Lattice gas on the Cairo pentagonal lattice, with a hard core, V₄ and ε_A

The infinite Cairo pentagonal lattice has sites (0,0), (4,4) of type A and (1,−3), (−3,−1), (3,1), (−1,3) of type B, repeated with periods (8,0) and (0,8), with metric R² = x² + y². Each site has an occupation n = 0 or 1, and H = Σ V nᵢnⱼ, counting each pair once, with couplings labelled by symmetry class. No two particles may form a pair of class 1, 2 or 3. A particle also costs ε_A on type A.

class | R² | example | pairs per site
1 | 8 | (5,−1) to (3,1), B–B | 1/3
2 | 10 | (0,0) to (3,1), A–B | 4/3
3 | 20 | (3,1) to (−1,3), B–B | 4/3
4 | 26 | (0,0) to (1,5), A–B | 4/3

Bound the least energy per site E₀ at each density θ from 0 to close packing, for (V₄, ε_A) = (−10, 9).

With spatial averages θ = ⟨n⟩ and P = ⟨nᵢnⱼ⟩, the energy per site is E = (4/3)V₄P₄ + (1/3)ε_A θ_A. An inequality that holds in every state of a small cluster can be averaged over all the cluster's symmetry images. That makes it a linear constraint on these moments in any configuration, periodic or not. Below, a, b, c, … are the values on a cluster's sites, in order, and brackets give the classes of their pairs. Coexisting domains of two structures attain the chord between their points (θ, E). Kanamori's method proves a chord to be E₀ by writing E minus the chord as a sum of nonnegative terms. Overall θ = (θ_A + 2θ_B)/3.

For (−10, 9), E = 3θ_A − (40/3)P₄. A search of periodic cells suggests these structures, with moments (θ_A, θ_B, P₄):
I: the empty lattice; (0, 0, 0); θ = 0, E = 0
II: particles only at (−1,−5), (5,−1), (0,0), (−5,1), (1,5), with periods (16,0), (0,16) (24-site cell); (1/8, 1/4, 1/8); θ = 5/24, E = −31/24
III: particles only where x + y ≡ 0, 6, 10 mod 16 (12-site cell); (1/2, 1/4, 1/4); θ = 1/3, E = −11/6

On the pair a (0,0), b (1,5) [types AB; in class 4], L₁ = ⟨a(1−b)⟩ = θ_A − P₄ ≥ 0.
On the 4-site cluster a (0,0), b (5,−1), c (4,4), d (−1,3) [types ABAB; da excluded; ab, bc, cd in class 4], one of a = b, b = c, c = d, d ≠ a must fail. Their failure rates obey 3(θ_A + θ_B − 2P₄) + (1 − θ_A − θ_B) ≥ 1, or L₂ = θ_A + θ_B − 3P₄ ≥ 0.
Chord I–II is exact, as E + (31/5)θ = (14/15)L₁ + (62/15)L₂ ≥ 0.
On a (−5,1), b (3,1), c (−1,3), d (1,5) [types BBBB; ac, bc, bd, cd excluded; ad in a further class 7, with R² = 52; ab in a further class 9, with R² = 64], the integer N = a+b+c+d has ⟨N⟩ = 4θ_B and ⟨N²⟩ = 4θ_B + 2P₇ + 2P₉, so (N−1)(N−2) ≥ 0 gives 1 − 4θ_B + P₇ + P₉ ≥ 0. On a (1,−3), b (0,0), c (−5,1), d (3,1) [types BABB; ab, ad, bd excluded; bc in 4; ac in 7; cd in 9], N = a+b−c+d has ⟨N⟩ = θ_A + θ_B and ⟨N²⟩ = θ_A + 3θ_B − 2P₄ − 2P₇ − 2P₉, so N(N−1) ≥ 0 gives θ_B − P₄ − P₇ − P₉ ≥ 0. Adding these two cancels P₇ and P₉ and leaves L₃ = 1 − 3θ_B − P₄ ≥ 0.
On a (4,−4), b (1,−3), c (−3,−1), d (5,−1), e (0,0), f (8,0), g (−5,1), k (3,1), l (−1,3), m (7,3), o (−4,4), p (4,4), r (−7,5), s (1,5), t (−3,7), u (5,7), v (0,8), w (3,9), β (−1,11) [types ABBBAABBBBAABBBBABB], add these lines, whose means follow the arrows:
  2(e + o + p + v) → 8θ_A
  2k + c + u − 2(l + s + t) → −2θ_B
  −(de + dp + eg + pw) − 2(ak + co + es + fk + lp + lv + os + uv) → −20P₄
  2af − 2ep → 0, in a further class 5, with R² = 32
  gt + tw − (ck + ku) → 0, in a further class 6, with R² = 40
  cs + dl + ds + gs + lu + lw − (bg + mw) − 2(cr + uβ) → 0, in class 7
  2(ac + fu) − 2(ko + kv) → 0, in a further class 8, with R² = 58
Over 1,554 allowed states the least sum is −2, so L₄ = 1 + 4θ_A − θ_B − 10P₄ ≥ 0.
Chord II–III is not proved: E − (−(13/3)θ − 14/33) = (128/33)L₂ + (28/99)L₃ + (14/99)L₄ ≥ 0 falls 7/198 short, at moments (3/11, 3/11, 2/11) for which no structure was found.
On (0,0), (3,1), (−1,3) [types ABB; all pairs excluded], only one particle fits, so L₅ = 1 − θ_A − 2θ_B ≥ 0.
Also 1/3 − θ = (1/3)L₅, so III is close-packed.

A linear program at fixed θ also bounds E₀, starting from the range that the one-site moments leave each term alone (Fréchet's inequalities). The table gives its bound at the θ of II and III as larger clusters are admitted, and the worst gap there, relative to |E| = 11/6 of III.

θ | 5/24 | 1/3 | gap
each term alone (Fréchet) | −155/72 | −31/9 | 88%
plus L on ≤ 3 sites | −155/72 | −31/9 | 88%
plus L on ≤ 4 sites | −31/24 | −11/6 | 0
plus L on ≤ 19 sites | −31/24 | −11/6 | 0

The searches whose results were kept took 0.3 s, with candidate clusters and inequalities already listed.